Casimir bounds for spins 1/2 and 1 on a polyhedron of 8 triangles and 10 quadrilaterals

Sites 1…8, 10, 12…16 have spin s = 1/2; sites 9, 11 have spin s = 1. H = Σ J Sᵢ·Sⱼ over 32 bonds:
J = 4 on the path 1–2–…–8, the path 12–13–…–16, 1–4, 1–6, 2–7, 3–7, 3–10, 3–12, 3–13, 4–13, 5–16, 6–15, 7–10, 7–15, 8–15, 13–15, 13–16
J = 1 on 8–9, 9–10, 9–14, 10–11, 11–12, 11–14
Bound E₀, the lowest of its 147,456 energies, by splitting H into solvable pieces.

Bounds, including those in the coupled state's steps, are rounded outwards (lower ones down, upper ones up). Gaps, the slack and its shares come from the printed numbers.

If H is a sum of pieces, E₀ is at least the sum of their lowest eigenvalues. S(A) sums the spins on the sites A, so S(A)² = Σ s(s+1) + 2Σ Sᵢ·Sⱼ. Two such spins of sizes a and b, coupled to c (written a ⊗ b → c), have S(A)·S(B) = [c(c+1) − a(a+1) − b(b+1)]/2. Images are under the 4 symmetries generated by (3 7)(4 6)(8 12)(9 11)(13 15) and (1 5)(2 16)(3 13)(7 15)(10 14).

Minimizing each bond, E₀ ≥ −26×4×(1/2)×(1/2 + 1) − 6×(1/2)×(1 + 1) = −84. That would need S₃·S(2,4,7,10,12,13) = −6×0.75 = −4.5, below its minimum −2.

A star is a site with some of its neighbours. A linear program shares the couplings among stars:
  2 S₃·S(2,4,7,10,12,13) ≥ −2×(1/2)×(3 + 1) = −4 [4 images]
  S₃·S(2,4,10,12) ≥ −(1/2)×(2 + 1) = −1.5; likewise S₇·S(2,6,8,10), S₁₃·S(4,12,14,16) and S₁₅·S(6,8,14,16)
  S₄·S(1,3,5,13) ≥ −(1/2)×(2 + 1) = −1.5; likewise S₆·S(1,5,7,15)
  S₁₀·S(3,7,9,11) ≥ −(1/2)×(3 + 1) = −2; likewise S₁₄·S(9,11,13,15)
  3 S₁·S(2,4,6) ≥ −3×(1/2)×(3/2 + 1) = −3.75; likewise S₅·S(4,6,16)
  S₂·S(1,3,7) ≥ −(1/2)×(3/2 + 1) = −1.25; likewise S₁₆·S(5,13,15)
  S₈·S(7,9,15) ≥ −(1/2)×(2 + 1) = −1.5; likewise S₁₂·S(3,11,13)
Pairs in several pieces get their full J: 3 + 1 = 4 on 1–2, 1–4; 2 + 2×1 = 4 on 2–3, 3–4, 3–10, 3–12; 2×2 = 4 on 3–7, 3–13 (and pairs equivalent by symmetry). So E₀ ≥ −4×4 − 4×1.5 − 2×1.5 − 2×2 − 2×3.75 − 2×1.25 − 2×1.5 = −42. No weights do better: ⟨Sᵢ·Sⱼ⟩ = −0.25 on 1–2, 3–4, 3–7, 3–10, 3–13; −0.5 on 1–4, 2–3, 3–12, 8–9; −0.75 on 9–10 (and images) obeys all such inequalities at this energy. But it makes S(2,3,7)² = 2.25 + 2×(−2×0.5 − 0.25) = −0.25, below its minimum 0.75.

Adding triangles:
  1.5 S₃·S(2,4,10,12) ≥ −1.5×(1/2)×(2 + 1) = −2.25; likewise S₇·S(2,6,8,10), S₁₃·S(4,12,14,16) and S₁₅·S(6,8,14,16)
  S₁₀·S(3,7,9,11) ≥ −(1/2)×(3 + 1) = −2; likewise S₁₄·S(9,11,13,15)
  4 S₁·S(2,4,6) ≥ −4×(1/2)×(3/2 + 1) = −5; likewise S₅·S(4,6,16)
  S₈·S(7,9,15) ≥ −(1/2)×(2 + 1) = −1.5; likewise S₁₂·S(3,11,13)
  1.25 S(2,3,7)² ≥ 1.25×(1/2)×(3/2) = 0.9375; likewise S(13,15,16)²
  1.25 S(3,4,13)² ≥ 1.25×(1/2)×(3/2) = 0.9375; likewise S(6,7,15)²
  0.75 S(3,7,10)² ≥ 0.75×(1/2)×(3/2) = 0.5625; likewise S(13,14,15)²
  0.75 S(3,12,13)² ≥ 0.75×(1/2)×(3/2) = 0.5625; likewise S(7,8,15)²
Pairs in several pieces get their full J: 2.5 + 1.5 = 4 on 2–3, 3–4, 3–7, 3–13; 2×1.5 + 1 = 4 on 3–10, 3–12 (and pairs equivalent by symmetry). Subtract the squares' s(s+1) terms, 24×0.75 = 18. So E₀ ≥ −4×2.25 − 2×2 − 2×5 − 2×1.5 + 2×0.9375 + 2×0.9375 + 2×0.5625 + 2×0.5625 − 18 = −38. Bicliques such as S(1,3)·S(2,4) gain nothing.

Any state's mean energy bounds E₀ from above. A collinear state with 2, 4, 6, 8, 10, 12, 14, 16 down frustrates 3–7, 3–13, 7–15, 13–15 and gives −22×1 − 6×0.5 + 4×1 = −21. In a coupled state Sᵢ acts as gᵢS(A) (projection theorem), with g = 1 at first. Joining A to B adds the energy K times the product S(A)·S(B), where K = Σ J gᵢgⱼ over the bonds between them:
  Align S(1,3,7) to 3/2: g = 1/3, inner bonds 4×0.25 = 1.
  Align S(4,12) to 1: g = 1/2.
  Align S(6,8,14,16) to 2: g = 1/4.
  Align S(9,11) to 2: g = 1/2.
  S(1,3,7) with S₂, 3/2 ⊗ 1/2 → 1: product (2 − 3.75 − 0.75)/2 = −1.25, K = 3×4×(1/3) = 4, energy −5; g scales by (3.75 − 1.25)/2 = 5/4 and −1/4.
  S(6,8,14,16) with S₁₅, 2 ⊗ 1/2 → 3/2: product (3.75 − 6 − 0.75)/2 = −1.5, K = 4×4×(1/4) = 4, energy −6; g scales by (6 − 1.5)/3.75 = 6/5 and −1/5.
  S(4,12) with S(6,8,14,15,16), 1 ⊗ 3/2 → 5/2: product (8.75 − 2 − 3.75)/2 = 1.5, K = 0, energy 0; g scales by (2 + 1.5)/8.75 = 2/5 and 3/5.
  S(4,6,8,12,14,15,16) with S₅, 5/2 ⊗ 1/2 → 2: product (6 − 8.75 − 0.75)/2 = −1.75, K = 4×(1/5) + 2×4×(9/50) = 2.24, energy −3.92; g scales by (8.75 − 1.75)/6 = 7/6 and −1/6.
  S(4,5,6,8,12,14,15,16) with S₁₃, 2 ⊗ 1/2 → 3/2: product (3.75 − 6 − 0.75)/2 = −1.5, K = 2×4×(7/30) + 2×4×(21/100) + 4×(−7/50) = 224/75, energy −4.48; g scales by (6 − 1.5)/3.75 = 6/5 and −1/5.
  S(4,5,6,8,12…16) with S₁₀, 3/2 ⊗ 1/2 → 2: product (6 − 3.75 − 0.75)/2 = 0.75, K = 0, energy 0; g scales by (3.75 + 0.75)/6 = 3/4 and 1/4.
  S(1,2,3,7) with S(4,5,6,8,10,12…16), 1 ⊗ 2 → 1: product (2 − 2 − 6)/2 = −3, K = 3×4×(21/100)×(5/12) + 3×4×(189/1000)×(5/12) + 2×4×(1/4)×(5/12) + 4×(−3/20)×(5/12) + 4×(−63/500)×(5/12) = 1421/600, energy −7.105; g scales by (2 − 3)/2 = −1/2 and 3/2.
  S(1…8,10,12…16) with S(9,11), 1 ⊗ 2 → 1: product (2 − 2 − 6)/2 = −3, K = 3×1×(567/2000)×(1/2) + 2×1×(3/8)×(1/2) + 1×(63/200)×(1/2) = 3831/4000, energy < −2.873.
So E₀ ≤ 1 − 5 − 6 − 3.92 − 4.48 − 7.105 − 2.873 = −28.378, with S = 1.

method | certified E₀ | relative gap to −32.176
32 bonds | ≥ −84.000 | 161%
+ 304 stars | ≥ −42.000 | 31%
+ 8 triangles | ≥ −38.000 | 18%
+ 15 bicliques | ≥ −38.000 | 18%
+ mixtures of S(A)², S(B)², S(A)·S(B) on pairs, ≤ 6 connected sites, stars or bicliques (0.7 s) | ≥ −35.877 | 12%
SDP, ⟨O†O⟩ ≥ 0 for O linear in the spins (42 moments, <0.1 s) | ≥ −61.349 | 91%
SDP, O quadratic (1564 moments, 3 s) | ≥ −32.911 | 2.3%
collinear | ≤ −21.000 | 35%
coupled | ≤ −28.378 | 12%
matrix-product state (80 multiplets kept, S = 1, 2 s) | ≤ −32.176 | 0

Uncertified ⟨Sᵢ·Sⱼ⟩, averaged over images, in the matrix-product state (coupled state in brackets): −0.412 (−0.366) on 1–2, −0.359 (−0.291) on 1–4, −0.354 (−0.381) on 2–3, −0.314 (−0.306) on 3–4, 0.164 (0.230) on 3–7, −0.355 (−0.329) on 3–10, −0.371 (−0.306) on 3–12, 0.154 (0.173) on 3–13, −0.602 (−0.449) on 8–9, −0.545 (−0.494) on 9–10. The last split's slack, −32.176 + 38 = 5.824, divides among its pieces by how far their means in that state (from unrounded correlations) exceed their minima:
piece | mean | minimum | share with images
1.25 S(3,4,13)² | 1.63 | 0.9375 | 24%
1.25 S(2,3,7)² | 1.45 | 0.9375 | 18%
4 S₁·S(2,4,6) | −4.52 | −5 | 16%
1.5 S₃·S(2,4,10,12) | −2.09 | −2.25 | 11%
0.75 S(3,7,10)² | 0.87 | 0.5625 | 11%
0.75 S(3,12,13)² | 0.81 | 0.5625 | 8%
S₁₀·S(3,7,9,11) | −1.80 | −2 | 7%
S₈·S(7,9,15) | −1.34 | −1.5 | 5%